Casimir inequalities for a spin-(3/2, 1, 1, ½) Heisenberg strip with four sites, one pentagon and one pendant spin per cell

Each cell n ∈ ℤ has spins aₙ, bₙ, cₙ and dₙ of lengths 3/2, 1, 1 and ½ (ħ = 1), and

H = Σₙ [aₙ·bₙ + aₙ·cₙ + cₙ·bₙ₊₁ + bₙ·aₙ₊₁ + cₙ·dₙ].

Bound the ground-state energy per cell, e, in exact rationals by adding angular momenta.

Bounds and percentage ranges are rounded outwards (lower ends down, upper ends up), but a fraction's decimal after ≈ is rounded to the nearest. The gap and percentages come from the printed bounds.

Averaged over n, let x = ⟨aₙ·bₙ⟩, y = ⟨aₙ·cₙ⟩, z = ⟨cₙ·bₙ₊₁⟩, u = ⟨bₙ·aₙ₊₁⟩ and v = ⟨cₙ·dₙ⟩, so that e = x + y + z + u + v. A block here is two groups of spins, with one coupling inside each and one between them. The pairs in a group of total length A add up to [A(A + 1) − Σs(s + 1)]/2, and groups of lengths A ≥ B have a scalar product in [−B(A + 1), AB]. A block's lowest level is a linear inequality on the means, and a linear program combines these.

Single bonds give x ≥ −5/2, y ≥ −5/2, z ≥ −2, u ≥ −5/2 and v ≥ −1, so e ≥ −5/2 − 5/2 − 2 − 5/2 − 1 = −21/2 = −10.5.

Blocks of three spins:
- b₁·(a₁ + a₂) ≥ −1×(3 + 1), so x + u ≥ −4 (the last optimum had −5).
- c₁·(a₁ + b₂) ≥ −1×(5/2 + 1), so y + z ≥ −7/2 (was −9/2).
Then e = (x + u) + (y + z) + v ≥ −4 − 7/2 − 1 = −17/2 = −8.5. An optimal point is x = −2, y = −2, z = −3/2, u = −2, v = −1.

Blocks of four spins:
- c₁·(a₁ + d₁ + b₂) ≥ −1×(3 + 1), so y + z + v ≥ −4 (was −9/2).
Then e = (x + u) + (y + z + v) ≥ −4 − 4 = −8. An optimal point is x = −5/2, y = −2, z = −1, u = −3/2, v = −1. Such blocks of five or six gain nothing in x, y, z, u and v alone.

All two-group blocks of up to six among seven consecutive spins (ordered a₁, b₁, c₁, d₁, a₂, …), with 24 unknowns, give e ≥ −7.2159 from 21 inequalities, a separate certificate that is not printed.

From above, take products of blocks in which two groups at full length are coupled to their least total spin. The projection theorem gives the moments, and a bond between blocks has their product. Periods of 1 and 2 cells were searched.
- Single spins, repeated every cell: point a₁, d₁ up and b₁, c₁ down. Then x = −3/2, y = −3/2, z = 1, u = −3/2 and v = −1/2, so e ≤ −4.
- Pairs, repeated every cell: couple c₁ with d₁ to total spin ½, pointing down, so that ⟨c₁·d₁⟩ = −1, ⟨cᶻ₁⟩ = −2/3 and ⟨dᶻ₁⟩ = 1/6; point a₁ up and b₁ down. Then x = −3/2, y = −1, z = 2/3, u = −3/2 and v = −1, so e ≤ −13/3 ≈ −4.3333.
- Up to five spins, repeated every cell: couple a₁ + d₁ (spin 2) with b₁ + c₁ (spin 2) to a singlet, so that, for example, ⟨a₁·b₁⟩ = −9/4 and ⟨b₁·d₁⟩ = −3/4. Then x = −9/4, y = −9/4, z = 0, u = 0 and v = −3/4, so e ≤ −21/4 = −5.25.

Numerically, locally translation-invariant density matrices on 7 spins certify e ≥ −6.985 (0.8 s for the best cluster tried), and a matrix-product state of bond dimension 32 certifies e ≤ −6.499 (2 s). The gap between the rational bounds −7.2159 (from all two-group blocks) and −21/4 is 1.97, about 30% of |e| ≈ 6.499. By the numerical bounds, the rational lower bound's own error is 11 to 37% of that gap.

The matrix-product state has x = −1.525, y = −1.799, z = −0.650, u = −1.659 and v = −0.867 (uncertified). Its excess over −8, which includes its own error, is the sum of each inequality's slack times its multiplier:

inequality | slack | multiplier | product
x + u ≥ −4 | 0.816 | 1 | 0.816
y + z + v ≥ −4 | 0.684 | 1 | 0.684

These products, from the rounded means, add up to 1.500.

With coupling J on the v bonds, e = x + y + z + u + Jv. Keep to coupled pairs. Other blocks then matter too:
- a₂·(b₁ + b₂ + c₂) ≥ −3/2×(3 + 1), so x + y + u ≥ −6.
- b₂·(c₁ + a₂ + a₃) ≥ −1×(4 + 1), so x + z + u ≥ −5.

J | optimal x, y, z, u, v | e ≥
0 to 1/2 | −9/4, −9/4, −5/4, −3/2, −1/2 | −29/4 − (1/2)J
1/2 to 4 | −5/2, −2, −1, −3/2, −1 | −7 − J